A two-electron GaSb quantum dot in a magnetic field

Two electrons move in a continuous plane with ħω₀ = 0.5 meV of parabolic confinement and a perpendicular field of 0.6 T. GaSb is modelled by one band with m* = 0.041, dielectric constant 15.7 and |g*| = 9, taking 1 hartree = 27211.4 meV and μ_B = 0.057884 meV/T as exact. Is the ground state a singlet or a triplet?

Bounds on ε, on energies and on the fields at which levels change order are rounded outwards (lower ones down, upper ones up). Percentages come from the printed bounds.

In meV, ½ħω_c = 0.057884 × 0.6/0.041 = 0.84708, ħω = √(0.5² + 0.84708²) = 0.98364, and the effective hartree is 27211.4 × 0.041/15.7² = 4.5262. So the relative motion is p² + r²/4 + λ/r with λ = √(4.5262/0.98364) = 2.1451. If λ/r raises its lowest level of angular momentum m by ε, the energy is 0.98364(2 + m + ε) − 0.84708m, less 9 × 0.057884 × 0.6 = 0.3126 for the triplets of odd m. Only m ≥ 0 can win.

In the free state, Bazley gives ε ≥ min(λ/⟨r⟩, 2), and first order ε ≤ λ⟨r⟩/(2m + 1). The tangent 1/r ≥ 3/2a − r²/2a³ leaves an oscillator.
m | ⟨r⟩ | Bazley | a | tangent | first order
0 | √(π/2) | 1.711 | 1.9 | 1.6935 + 1(√0.3745 − 1), so 1.305 | 2.689
1 | (3/2)√(π/2) | 1.141 | 2.3 | 1.3990 + 2(√0.6474 − 1), so 1.008 | 1.345
2 | (15/8)√(π/2) | 0.912 | 2.6 | 1.2376 + 3(√0.7559 − 1), so 0.845 | 1.009
3 | (35/16)√(π/2) | 0.782 | 3 | 1.0726 + 4(√0.8411 − 1), so 0.741 | 0.841
4 | (315/128)√(π/2) | 0.695 | 3.3 | 0.9750 + 5(√0.8806 − 1), so 0.667 | 0.736

Now let f be that state times n powers of r. Rayleigh–Ritz gives upper bounds, and the inner projection λ/r ≥ λ|g⟩⟨g|r|g⟩⁻¹⟨g|, on the functions g = (free Hamiltonian − energy)f, gives lower ones.
m | at λ = 0 | simple bounds | n = 8
0 | 1.967 | [3.650, 4.613] | [3.75065, 3.75066]
1 | 1.791 | [2.913, 3.115] | [2.98865, 2.98866]
2 | 2.240 | [3.137, 3.233] | [3.18581, 3.18582]
3 | 2.064 | [2.833, 2.892] | [2.86707, 2.86708]
4 | 2.514 | [3.197, 3.238] | [3.22227, 3.22228]
The tangent at a = 3.6 puts m = 5 above 2.938 even with the Zeeman term, and rises by about 0.090 for each further m. So the ground state is the m = 3 triplet, with the m = 2 singlet 0.31873 to 0.31875 meV higher. The simple bounds already decide among the listed m.

The first five m have these energies at other fields, where a higher m may lie lower.
B (T) | ħω | λ | m = 0 | m = 1 | m = 2 | m = 3 | m = 4
0 | √(0.25 + 0²) = 0.5000 | 3.009 | [2.161, 2.162] | [2.325, 2.326] | [2.662, 2.663] | [3.065, 3.066] | [3.501, 3.502]
0.15 | √(0.25 + 0.2118²) = 0.5430 | 2.887 | [2.310, 2.311] | [2.203, 2.204] | [2.440, 2.441] | [2.592, 2.593] | [2.934, 2.935]
0.3 | √(0.25 + 0.42354²) = 0.65528 | 2.628 | [2.690, 2.691] | [2.344, 2.345] | [2.538, 2.539] | [2.500, 2.501] | [2.813, 2.814]
0.9 | √(0.25 + 1.27062²) = 1.36546 | 1.821 | [4.919, 4.920] | [3.786, 3.787] | [4.042, 4.043] | [3.496, 3.497] | [3.947, 3.948]
1.2 | √(0.25 + 1.694²) = 1.766 | 1.601 | [6.098, 6.099] | [4.621, 4.622] | [4.958, 4.959] | [4.207, 4.208] | [4.776, 4.777]
1.8 | √(0.25 + 2.541²) = 2.590 | 1.322 | [8.421, 8.422] | [6.303, 6.304] | [6.838, 6.839] | [5.705, 5.706] | [6.533, 6.534]

These selected pairs of levels provably change order:
m | n | between (T) | width/upper end | time
0 and 1 | 2 | 0.070 and 0.167 | 58% | 0.34 s
0 and 1 | 3 | 0.08822 and 0.08834 | 0.14% | 0.20 s
0 and 1 | 4 | 0.08826 and 0.08827 | 0.011% | 0.18 s
1 and 3 | 8 | 0.44559 and 0.44560 | 0.0022% | 0.28 s